The third electron miniband of an InAs/InP superlattice with seven layers in 29.4 nm

At zero in-plane momentum, an electron's envelope u(z) has H = −(d/dz) p (d/dz) + V, with p = (38.1/m) meV nm² for a relative mass m. These model layers repeat without end:

layer | material | d (nm) | V (meV) | m
1 | InP | 1.5 | 600 | 0.08
2 | InAs | 8 | 0 | 0.023
3 | InP | 1.2 | 600 | 0.08
4 | InAs | 7 | 0 | 0.023
5 | InP | 1.2 | 600 | 0.08
6 | InAs | 7 | 0 | 0.023
7 | InAs0.5P0.5 | 3.5 | 300 | 0.05

Enclose miniband 3 for all Bloch vectors, in meV.

All bounds are rounded outwards (lower ones down, upper ones up). Widths, gaps and percentages come from the printed bounds.

A free (Neumann) cut lets u jump, so it can only lower the levels. A hard (Dirichlet) one forces u = 0, and can only raise them. Neither leaves any dependence on the Bloch vector. Cutting all seven interfaces leaves boxes with levels V + p(jπ/d)², from j = 0 if free and j = 1 if hard. Here p ≈ 476.25, 1656.5, 476.25, 1656.5, 476.25, 1656.5, 762.0 and pπ²/d² ≈ 2089, 255.5, 3264, 333.7, 3264, 333.7, 613.9. Rounded outwards, the free levels start 0, 0, 0, 255 and the hard ones 256, 334, 334, 914.

Cutting through the middles of layers 1, 3 and 5 leaves three wells.

between layers | lowest free levels ≥ | lowest hard levels ≤
1 and 3 | 61.4, 332.2 | 119.0, 518.5
3 and 5 | 66.9, 396.7 | 150.7, 661.7
5 and 1 | 77.3, 356.0 | 114.3, 458.4

Sorted, these put miniband 3 in [77.3, 150.7] and miniband 4 above 332.2, which proves a gap between them.

Each level is certified by a count. A layer's solution with end values u and w gives ⟨H − E⟩ = a(u² + w²) − 2buw, where q = √(|E − V|/p), a = pq cot qd and b = pq/sin qd (hyperbolic if E < V). Adding these forms gives an exact Schur complement, a cyclic matrix in which neighbouring interfaces couple by −b (the last by +b if u is antiperiodic). So the levels below E number Σ ⌊qd/π⌋, over layers with E > V, plus that matrix's negative pivots (Wittrick–Williams).

By Floquet theory the bottom of miniband 3 is the third periodic level. At E = 124.1, with p and q unrounded in the later columns:

layer | E − V | q | qd | a | b
1 | −475.9 | 0.9996 | 1.499 | 526.02 | 223.72
2 | 124.1 | 0.2737 | 2.190 | −322.91 | 556.64
3 | −475.9 | 0.9996 | 1.200 | 571.16 | 315.56
4 | 124.1 | 0.2737 | 1.916 | −163.02 | 481.82
5 | −475.9 | 0.9996 | 1.200 | 571.16 | 315.56
6 | 124.1 | 0.2737 | 1.916 | −163.02 | 481.82
7 | −175.9 | 0.4805 | 1.682 | 392.37 | 141.13

From the interface before layer 1, the diagonal is 918.39, 203.11, 248.25, 408.14, 408.14, 408.14, 229.35 and the corner entry −141.13. These rounded entries have pivots 918, 149, −1837, 462, −94.0, 1468, 0.27, of the same signs as the exact ones, so the count is 0 + 2 = 2 and the bottom is above 124.1.

The top of miniband 3 is the third antiperiodic level. At E = 127:

layer | E − V | q | qd | a | b
1 | −473 | 0.9966 | 1.495 | 524.90 | 224.17
2 | 127 | 0.2769 | 2.215 | −344.58 | 573.68
3 | −473 | 0.9966 | 1.196 | 570.19 | 315.98
4 | 127 | 0.2769 | 1.938 | −176.54 | 491.47
5 | −473 | 0.9966 | 1.196 | 570.19 | 315.98
6 | 127 | 0.2769 | 1.938 | −176.54 | 491.47
7 | −173 | 0.4765 | 1.668 | 389.89 | 142.07

From the interface before layer 1, the diagonal is 914.79, 180.32, 225.61, 393.65, 393.65, 393.65, 213.35 and the corner entry 142.07. These rounded entries have pivots 915, 125, −2399, 435, −161, 1013, −0.93, of the same signs as the exact ones, so the count is 0 + 3 = 3 and the top is below 127.

Bisecting on the same count gives the levels for each choice of cut:

cut at | bottom ≥ | top ≤ | excess over the last row's width | time
every interface | 0 | 334 | 1.1×10⁴% | –
every barrier | 77.3 | 150.7 | 2449% | 0.7 s
middle of layer 1 only | 122.96 | 129.65 | 132% | 0.2 s on average
middle of layer 2 only | 92 | 357 | 9101% | –
middle of layer 3 only | 108.0 | 135.9 | 869% | –
middle of layer 4 only | 122 | 356 | 8025% | –
middle of layer 5 only | 101.9 | 133.0 | 980% | –
middle of layer 6 only | 92 | 344 | 8650% | –
middle of layer 7 only | 122.05 | 130.90 | 207% | –
no cut | 124.10 | 126.98 | – | 0.2 s

The free cut in layer 5 loses about 22 at the bottom. Adding γu² just after it and subtracting γu² just before it changes nothing in the uncut crystal, but makes the bound 120.11 at γ = −960, 124.10 at γ = −1900 and 119.29 at γ = −3800 meV nm. These γ are chosen from the uncut crystal's edge state, as about half, once and twice its p(du/dz)/u ≈ −1924 there.

With no cut, the bottom is also at most 124.11 and the top at least 126.97, so the width lies in [2.86, 2.88]. Miniband 2 ends in [92.18, 92.19], so the gap below lies in [31.91, 31.93]. Miniband 4 starts in [356.41, 356.42], so the gap above lies in [229.43, 229.45].